Traces of powers of H for six Pauli strings on three qubits

Each site has a spin ½ with Pauli matrices X, Y, Z, and a string is a product of these. From symmetries and four moments of the spectrum, bound the lowest eigenvalue E₀ of
  (a) H = −X₂ − Y₂ − 2X₁X₂ + Z₁Y₃ + X₂X₃ − X₁X₂X₃
  (b) H = 2X₂ + Y₂ + 2X₁X₂ − 3Z₁Y₃ + 2X₂X₃ − X₁X₂X₃
  (c) H = −3X₂ − 2Y₂ + X₁X₂ − Z₁Y₃ − 3X₂X₃ + 2X₁X₂X₃

Bounds are rounded outwards (lower ones down, upper ones up). Percentages come from the rounded numbers as printed.

(a) Let τ be the trace divided by 8, which picks out the constant term. Then τ(H) = 0 and τ(H²) = 1 + 1 + 4 + 1 + 1 + 1 = 9. The commuting pairs give
  2(−X₂)(−2X₁X₂) = 4X₁
  2(−X₂)(Z₁Y₃) = −2Z₁X₂Y₃
  2(−X₂)(X₂X₃) = −2X₃
  2(−X₂)(−X₁X₂X₃) = 2X₁X₃
  2(−Y₂)(Z₁Y₃) = −2Z₁Y₂Y₃
  2(−2X₁X₂)(X₂X₃) = −4X₁X₃
  2(−2X₁X₂)(−X₁X₂X₃) = 4X₃
  2(Z₁Y₃)(−X₁X₂X₃) = −2Y₁X₂Z₃
  2(X₂X₃)(−X₁X₂X₃) = −2X₁
so H² = 9 + 2X₁ − 2Z₁X₂Y₃ + 2X₃ − 2X₁X₃ − 2Z₁Y₂Y₃ − 2Y₁X₂Z₃. Pairing equal strings, τ(H³) = 0 and τ(H⁴) = 9² + 2² + 2² + 2² + 2² + 2² + 2² = 105.

By Samuelson's inequality, a value taken by a fraction w of a list is within √(variance·(1/w − 1)) of its mean. With w = 1/8, E₀ ≥ −√(9·7) = −3√7 ≥ −7.9373.

The string X₁Z₂ anticommutes with every term, so −E₀ is a level of equal multiplicity, and E₀² fills at least 1/4 of the spectrum of H². For H², the variance is τ(H⁴) − τ(H²)². Here the mean is 9 and the variance is 105 − 81 = 24. So E₀² ≤ 9 + √(24·3) = 9 + 6√2, and E₀ ≥ −4.1816.

The best mixed state proportional to (H − b)² has as its energy the lower root of τ(H²)x² − τ(H³)x − τ(H²)². From 9x² − 81 = 0, E₀ ≤ −3. To do better, take the state (unnormalized, with Z = 1 on ↑):
  (3 − i)|↑↑↑⟩ + (4 − 3i)|↑↑↓⟩ − i|↑↓↑⟩ + (2 − 2i)|↑↓↓⟩ + (−3 − 4i)|↓↑↑⟩ + (4 − 3i)|↓↑↓⟩ + (2 − 4i)|↓↓↑⟩ + 7|↓↓↓⟩ on sites 1, 2 and 3, with ⟨X₂⟩ = 106/163, ⟨Y₂⟩ = 72/163, ⟨X₁X₂⟩ = 112/163, ⟨Z₁Y₃⟩ = −112/163, ⟨X₂X₃⟩ = 20/163, ⟨X₁X₂X₃⟩ = 92/163
This gives ⟨H⟩ = −106/163 − 72/163 − 2·(112/163) − 112/163 + 20/163 − 92/163 = −586/163 ≤ −3.5950.

Hence −4.1816 ≤ E₀ ≤ −3.5950, a gap of 16% of the trial energy's depth below the spectrum's mean (at 0). Numerically (uncertified) E₀ ≈ −3.6056, so the lower bound has 98% of the slack.

(b) Here τ(H²) = 4 + 1 + 4 + 9 + 4 + 1 = 23. The commuting pairs give
  2(2X₂)(2X₁X₂) = 8X₁
  2(2X₂)(−3Z₁Y₃) = −12Z₁X₂Y₃
  2(2X₂)(2X₂X₃) = 8X₃
  2(2X₂)(−X₁X₂X₃) = −4X₁X₃
  2(Y₂)(−3Z₁Y₃) = −6Z₁Y₂Y₃
  2(2X₁X₂)(2X₂X₃) = 8X₁X₃
  2(2X₁X₂)(−X₁X₂X₃) = −4X₃
  2(−3Z₁Y₃)(−X₁X₂X₃) = 6Y₁X₂Z₃
  2(2X₂X₃)(−X₁X₂X₃) = −4X₁
so H² = 23 + 4X₁ − 12Z₁X₂Y₃ + 4X₃ + 4X₁X₃ − 6Z₁Y₂Y₃ + 6Y₁X₂Z₃. Pairing equal strings, τ(H³) = 0 and τ(H⁴) = 23² + 4² + 12² + 4² + 4² + 6² + 6² = 793.

With w = 1/8, E₀ ≥ −√(23·7) = −√161 ≥ −12.6886.

The string X₁Z₂ anticommutes with every term, so E₀² fills at least 1/4 of the spectrum of H². Here the mean is 23 and the variance is 793 − 529 = 264. So E₀² ≤ 23 + √(264·3) = 23 + 6√22, and E₀ ≥ −7.1514.

From 23x² − 529 = 0, E₀ ≤ −√23 ≤ −4.7958. To do better, take the state:
  (4 − 2i)|↑↑↑⟩ + (6 + 2i)|↑↑↓⟩ − 6|↑↓↑⟩ + (−3 − 3i)|↑↓↓⟩ + (5 + 2i)|↓↑↑⟩ + (4 − 2i)|↓↑↓⟩ + (−3 − 3i)|↓↓↑⟩ − 6|↓↓↓⟩ on sites 1, 2 and 3, with ⟨X₂⟩ = ⟨X₁X₂X₃⟩ = −6/7, ⟨Y₂⟩ = −90/217, ⟨X₁X₂⟩ = ⟨X₂X₃⟩ = −156/217, ⟨Z₁Y₃⟩ = 148/217
This gives ⟨H⟩ = 2·(−6/7) − 90/217 + 2·(−156/217) − 3·(148/217) + 2·(−156/217) + 6/7 = −192/31 ≤ −6.1935.

Hence −7.1514 ≤ E₀ ≤ −6.1935, a gap of 15% of the trial energy's depth below the spectrum's mean (at 0). Numerically E₀ ≈ −6.2179, so the lower bound has 97% of the slack.

(c) Here τ(H²) = 9 + 4 + 1 + 1 + 9 + 4 = 28. The commuting pairs give
  2(−3X₂)(X₁X₂) = −6X₁
  2(−3X₂)(−Z₁Y₃) = 6Z₁X₂Y₃
  2(−3X₂)(−3X₂X₃) = 18X₃
  2(−3X₂)(2X₁X₂X₃) = −12X₁X₃
  2(−2Y₂)(−Z₁Y₃) = 4Z₁Y₂Y₃
  2(X₁X₂)(−3X₂X₃) = −6X₁X₃
  2(X₁X₂)(2X₁X₂X₃) = 4X₃
  2(−Z₁Y₃)(2X₁X₂X₃) = −4Y₁X₂Z₃
  2(−3X₂X₃)(2X₁X₂X₃) = −12X₁
so H² = 28 − 18X₁ + 6Z₁X₂Y₃ + 22X₃ − 18X₁X₃ + 4Z₁Y₂Y₃ − 4Y₁X₂Z₃. Pairing equal strings, τ(H³) = 0 and τ(H⁴) = 28² + 18² + 6² + 22² + 18² + 4² + 4² = 1984.

With w = 1/8, E₀ ≥ −√(28·7) = −14.

The string X₁Z₂ anticommutes with every term, so E₀² fills at least 1/4 of the spectrum of H². Here the mean is 28 and the variance is 1984 − 784 = 1200. So E₀² ≤ 28 + √(1200·3) = 88, and E₀ ≥ −2√22 ≥ −9.3809.

From 28x² − 784 = 0, E₀ ≤ −2√7 ≤ −5.2915. To do better, take the state:
  (4 − i)|↑↑↑⟩ + 4|↑↑↓⟩ + 4|↑↓↑⟩ + (4 + i)|↑↓↓⟩ − 4|↓↑↑⟩ + (−4 + i)|↓↑↓⟩ + (−4 − i)|↓↓↑⟩ − 4|↓↓↓⟩ on sites 1, 2 and 3, with ⟨X₂⟩ = 32/33, ⟨Y₂⟩ = ⟨Z₁Y₃⟩ = 8/33, ⟨X₁X₂⟩ = −31/33, ⟨X₂X₃⟩ = 31/33, ⟨X₁X₂X₃⟩ = −32/33
This gives ⟨H⟩ = −3·(32/33) − 2·(8/33) − 31/33 − 8/33 − 3·(31/33) + 2·(−32/33) = −28/3 ≤ −9.3333.

Hence −9.3809 ≤ E₀ ≤ −9.3333, a gap of 0.51% of the trial energy's depth below the spectrum's mean (at 0). Numerically E₀ ≈ −9.3501, so the lower bound has 65% of the slack.